The order of the low levels of Be₃¹⁰⁺ (isosceles triangle with apex angle 90°, R = 0.8 bohr)

Two electrons move in the continuum around fixed nuclei: Be(1) and Be(3) are each a distance R from Be(2), at an angle of 90°, where R = 0.8. In atomic units Ĥ = h₁ + h₂ + 1/r₁₂, with h = −∇²/2 − 4/r_Be(1) − 4/r_Be(2) − 4/r_Be(3). Energies omit the nuclear repulsion, 2·16/0.8 + 16/1.1314 ≈ 54.142. The point group is C2v, with Be(1) at (0, 0.57, −0.19), Be(2) at (0, 0, 0.38) and Be(3) at (0, −0.57, −0.19). Levels are numbered 1¹A₁, 2¹A₁, … in each sector. How much of their order can be proved?

Bounds are rounded outwards (lower ones down, upper ones up). Gaps come from the printed numbers.

The states of h below −3.61 are counted by the eigenvalues above 1 of its Birman–Schwinger kernel. Expanding that in 1950 Sturmians, with a bound on the rest, shows that eigenvalue number 29 is at most 0.964, so there are only 28: 12×a₁ + 7×b₂ + 6×b₁ + 3×a₂. Gaussian orbitals |i⟩ approximate those, and 2×b₁ + 4×a₁ + 3×b₂ + a₂ more allow for correlation. Bounds on their residuals prove h ≥ Σ eᵢ|i⟩⟨i| − 3.61(1 − P), where P projects on all 38. These are the main ones used below, with their radius about the centre of charge, their mean inverse distance from each kind of centre (which shows where they sit) and their e:

orbital | √⟨r²⟩ | ⟨1/r_Be(1)⟩ | ⟨1/r_Be(2)⟩ | e
1a₁ | 0.530 | 1.76 | 3.04 | −19.138
1b₂ | 0.689 | 2.61 | 1.31 | −16.029
2a₁ | 0.660 | 2.02 | 2.69 | −14.923
1b₁ | 0.814 | 1.20 | 1.43 | −10.187
3a₁ | 0.89 | 1.41 | 1.27 | −9.251
2b₂ | 0.96 | 1.23 | 1.42 | −8.273
4a₁ | 1.1 | 1.06 | 1.07 | −8.031

Without repulsion a configuration has its bare energy, the sum of its e. A state with an electron outside P is only known to lie above −19.138 − 3.61 = −22.748, a ceiling on every bound from these orbitals. Bazley's projection restores part of the repulsion: by Cauchy–Schwarz, 1/r₁₂ is at least the operator that is (Q r₁₂ Q)⁻¹ on a set Q of configurations and 0 elsewhere, so that replacement lowers every level. Here Q holds all 1444 products, and the true Ĥ in the same space gives upper bounds (34 s). Each gap is relative to the level's distance below the one-electron ion at −19.132.

level | leading configuration (uncertified) | its bare energy | lower | upper | gap
1¹A₁ | (1a₁)² 98% | −19.138 − 19.138 = −38.276 | −36.487 | −36.384 | 0.60%
1³B₂ | 1a₁ 1b₂ over 99% | −19.138 − 16.029 = −35.167 | −34.036 | −34.010 | 0.17%
1¹B₂ | 1a₁ 1b₂ 97% | −19.138 − 16.029 = −35.167 | −33.456 | −33.353 | 0.72%
1³A₁ | 1a₁ 2a₁ over 99% | −19.138 − 14.923 = −34.061 | −32.827 | −32.793 | 0.25%
2¹A₁ | 1a₁ 2a₁ 88% | −19.138 − 14.923 = −34.061 | −32.181 | −32.013 | 1.3%
3¹A₁ | (1b₂)² 85% | −16.029 − 16.029 = −32.058 | −30.375 | −30.202 | 1.6%
2³B₂ | 1b₂ 2a₁ over 99% | −16.029 − 14.923 = −30.952 | −29.897 | −29.867 | 0.28%
2¹B₂ | 1b₂ 2a₁ 96% | −16.029 − 14.923 = −30.952 | −29.119 | −28.924 | 2.0%
4¹A₁ | (2a₁)² 93% | −14.923 − 14.923 = −29.846 | −28.261 | −28.094 | 1.9%
1³B₁ | 1a₁ 1b₁ over 99% | −19.138 − 10.187 = −29.325 | −28.159 | −28.125 | 0.38%
1¹B₁ | 1a₁ 1b₁ 98% | −19.138 − 10.187 = −29.325 | −27.962 | −27.879 | 0.95%
2³A₁ | 1a₁ 3a₁ 99% | −19.138 − 9.251 = −28.389 | −27.266 | −27.228 | 0.47%
5¹A₁ | 1a₁ 3a₁ 97% | −19.138 − 9.251 = −28.389 | −27.097 | −26.997 | 1.3%
3³B₂ | 1a₁ 2b₂ 99% | −19.138 − 8.273 = −27.411 | −26.312 | −26.258 | 0.76%
3³A₁ | 1a₁ 4a₁ 99% | −19.138 − 8.031 = −27.169 | −26.241 | −26.218 | 0.32%

The same calculation puts every other level at −26.196 or above, so exactly 8·1 + 7·3 = 29 states lie lower, counting each level's spin and spatial degeneracy. The proved order is 1¹A₁ < 1³B₂ < 1¹B₂ < 1³A₁ < 2¹A₁ < 3¹A₁ < 2³B₂ < 2¹B₂ < {4¹A₁, 1³B₁} < 1¹B₁ < 2³A₁ < 5¹A₁ < 3³B₂ < 3³A₁, with overlapping enclosures in braces.

Separate Temple–Lehmann bounds with correlated Gaussians narrow 1¹A₁ to [−36.38964, −36.389511], 1³B₂ to [−34.0118966, −34.0117968], 1¹B₂ to [−33.358747, −33.358626], 2¹A₁ to [−32.02383, −32.02341] and 3¹A₁ to [−30.21435, −30.21350].

Where one configuration makes up at least half of both a triplet and a singlet of the same symmetry, the best of these enclosures test Hund's rule. The means are those of the pure configuration in each spin:

configuration | levels | ⟨r₁₂⟩ | ⟨1/r₁₂⟩ | singlet − triplet | lower level
1a₁ 1b₂ | 1³B₂, 1¹B₂ | 0.966, 0.682 | 1.16, 1.94 | [0.6530498, 0.6532706] | triplet
1a₁ 2a₁ | 1³A₁, 2¹A₁ | 0.885, 0.653 | 1.27, 2.26 | [0.76917, 0.80359] | triplet
1b₂ 2a₁ | 2³B₂, 2¹B₂ | 1.05, 0.708 | 1.07, 2.05 | [0.748, 0.973] | triplet
1a₁ 1b₁ | 1³B₁, 1¹B₁ | 0.951, 0.844 | 1.22, 1.51 | [0.163, 0.280] | triplet
1a₁ 3a₁ | 2³A₁, 5¹A₁ | 0.986, 0.934 | 1.18, 1.44 | [0.131, 0.269] | triplet